Borromean windows of AAABB and its parts, in Gaussian wells

Particles move in the three-dimensional continuum at zero total momentum, with H = Σkᵢpᵢ² + gΣxᵢⱼ v(rᵢⱼ), p = −i∇ and v(r) = −exp(−r²). Here k = ħ²/2m is 1 for A and 1/4 for B, and x is 0 for AA, 1 for AB and 0.2 for BB. Like particles are bosons. For AAB, ABB, AAAB, AABB and AAABB, numbered as written, bound the critical g above which H has negative spectrum. Which can be bound while none of their parts is?

Bounds are rounded outwards (lower ones down, upper ones up), which can only narrow a proved window. The table's ratios come from the printed bounds, and are also rounded outwards.

Counting nodes at zero energy shows that p² + gv first binds at g₀ ∈ [2.684, 2.6841]. So a pair binds at g₀(kᵢ + kⱼ)/x, which is in [3.355, 3.356] for AB and [6.710, 6.711] for BB.
If the kinetic energy T is at least Σaᵢⱼpᵢⱼ², with each pᵢⱼ conjugate to rᵢⱼ, then H ≥ 0 for g ≤ g₀ min(a/x). The naive shares (kᵢ + kⱼ)/(number of bodies − 1) drop each pair's overall motion, and Hall and Post's (kᵢ + kⱼ)(mᵢ + mⱼ)/Σm do not. Better still, take a simplex with squared edges Dᵢⱼ, put (Dⱼₗ − Dᵢₗ)/2Dᵢⱼ of each spectator's pₗ into pᵢⱼ, match T whenever pᵢ = −pⱼ and the rest vanish, and tune D until a is nearly proportional to x. Shares and their equations are exact rationals, used unrounded, and decimals of a/x are rounded down. In the other direction, a trial state has negative energy above g = ⟨T⟩/⟨−Σxv⟩.

AAB. For AB, the naive a/x = 5/8 gives 1.677, and Hall and Post's 25/24 gives 2.795. Edges D₁₂ = 61 and D₁₃ = 34 give p₁₂ = (p₁ − p₂)/2 and p₁₃ = (p₁ − p₃)/2 − (27/68)p₂. Matching needs
a₁₂ + (3721/2312) a₁₃ = 2
(1/4) a₁₂ + (4673/4624) a₁₃ = 5/4
so T = (29/1875) p₁₂² + (2312/1875) (p₁₃² + p₂₃²). Now a/x ≥ 1.233, and nothing binds up to 3.309. A Gaussian with ⟨r²⟩ ≈ (5.39, 3.00) has ⟨T⟩ ≤ 1.857 and ⟨Σxv⟩ ≤ −0.3849, so its energy is negative from g = 4.825.

ABB. For AB and BB, the naive a/x = (5/8, 5/4) gives 1.677, and Hall and Post's (25/36, 20/9) gives 1.863. Edges D₁₂ = 25 and D₂₃ = 21 give p₁₂ = (p₁ − p₂)/2 − (2/25)p₃ and p₂₃ = (p₂ − p₃)/2. Matching needs
1.3364 a₁₂ + (1/4) a₂₃ = 1.25
0.3528 a₁₂ + a₂₃ = 0.5
so T ≈ 0.9013 (p₁₂² + p₁₃²) + 0.1820 p₂₃². Now a/x ≥ (0.9012, 0.9101), and nothing binds up to 2.418. A Gaussian with ⟨r²⟩ ≈ (3.05, 2.60) has ⟨T⟩ ≤ 1.487 and ⟨Σxv⟩ ≤ −0.4225, so its energy is negative from g = 3.520.

AAAB. For AB, the naive a/x = 5/12 gives 1.118, and Hall and Post's 25/28 gives 2.396. Edges D₁₂ = 65 and D₁₄ = 36 give p₁₂ = (p₁ − p₂)/2 and p₁₄ = (p₁ − p₄)/2 − (29/72)(p₂ + p₃). Matching needs
(3/2) a₁₂ + 1.6300 a₁₄ ≈ 2
(1/2) a₁₂ + 1.0189 a₁₄ ≈ 1.25
so T ≈ 0.0004056 (p₁₂² + p₁₃² + p₂₃²) + 1.227 (p₁₄² + p₂₄² + p₃₄²). Now a/x ≥ 1.226, and nothing binds up to 3.290. A Gaussian with ⟨r²⟩ ≈ (5.42, 3.00) has ⟨T⟩ ≤ 2.761 and ⟨Σxv⟩ ≤ −0.5773, so its energy is negative from g = 4.783.

AABB. For AB and BB, the naive a/x = (5/12, 5/6) gives 1.118, and Hall and Post's (5/8, 2) gives 1.677. Edges D₁₂ = 109, D₁₃ = 69 and D₃₄ = 45 give p₁₂ = (p₁ − p₂)/2, p₁₃ = (p₁ − p₃)/2 − (20/69)p₂ − (4/23)p₄ and p₃₄ = (p₃ − p₄)/2. Matching needs
a₁₂ + 2.4955 a₁₃ ≈ 2
(1/4) a₁₂ + 1.5118 a₁₃ + (1/4) a₃₄ ≈ 1.25
0.4253 a₁₃ + a₃₄ ≈ 0.5
so T ≈ 0.004401 p₁₂² + 0.7997 (p₁₃² + p₁₄² + p₂₃² + p₂₄²) + 0.1599 p₃₄². Now a/x ≥ (0.7996, 0.7993), and nothing binds up to 2.145. A Gaussian with ⟨r²⟩ ≈ (4.85, 3.09, 2.07) has ⟨T⟩ ≤ 2.508 and ⟨Σxv⟩ ≤ −0.8024, so its energy is negative from g = 3.126.

AAABB. For AB and BB, the naive a/x = (5/16, 5/8) gives 0.838, and Hall and Post's (25/44, 20/11) gives 1.525. Edges D₁₂ = 161, D₁₄ = 99 and D₄₅ = 55 give p₁₂ = (p₁ − p₂)/2, p₁₄ = (p₁ − p₄)/2 − (31/99)(p₂ + p₃) − (2/9)p₅ and p₄₅ = (p₄ − p₅)/2. Matching needs
(3/2) a₁₂ + 2.6447 a₁₄ ≈ 2
(1/2) a₁₂ + 1.6080 a₁₄ + (1/4) a₄₅ ≈ 1.25
(25/54) a₁₄ + a₄₅ = 0.5
so T ≈ 0.009983 (p₁₂² + p₁₃² + p₂₃²) + 0.7506 (p₁₄² + p₁₅² + p₂₄² + p₂₅² + p₃₄² + p₃₅²) + 0.1525 p₄₅². Now a/x ≥ (0.7505, 0.7625), and nothing binds up to 2.014. A Gaussian with ⟨r²⟩ ≈ (5.01, 3.09, 1.79) has ⟨T⟩ ≤ 3.482 and ⟨Σxv⟩ ≤ −1.181, so its energy is negative from g = 2.949.

Sums of correlated Gaussians (their number and time in brackets) give upper bounds. A cluster also has negative spectrum once any part of it does, which gives the better upper bound 3.356 for AAB (from AB) and 3.356 for AAAB (from AB). The last column is the critical g relative to the g at which one of the cluster's pairs first binds, so it is at most 1.
cluster | critical g ≥ | ≤, small basis | ≤, large basis | ratio
AAB | 3.309 | 3.365 (8, 0.1 s) | 3.357 (32, 1.2 s) | [0.985, 1.000]
ABB | 2.418 | 2.877 (8, 0.1 s) | 2.867 (32, 1.1 s) | [0.720, 0.855]
AAAB | 3.290 | 3.423 (6, 0.2 s) | 3.358 (28, 3.5 s) | [0.980, 1.000]
AABB | 2.145 | 2.615 (10, 0.4 s) | 2.608 (48, 8.0 s) | [0.639, 0.778]
AAABB | 2.014 | 2.486 (6, 0.9 s) | 2.472 (28, 17 s) | [0.600, 0.737]
For AAB no window below the pair's 3.355 is proved. ABB is bound with no bound part for 2.867 < g ≤ 3.355. For AAAB no window below the pair's 3.355 is proved. AABB has negative spectrum before any pair does, but ABB is only excluded up to 2.418, so which of them binds first is undecided. AAABB has negative spectrum before any pair does, but AABB is only excluded up to 2.145, so which of them binds first is undecided.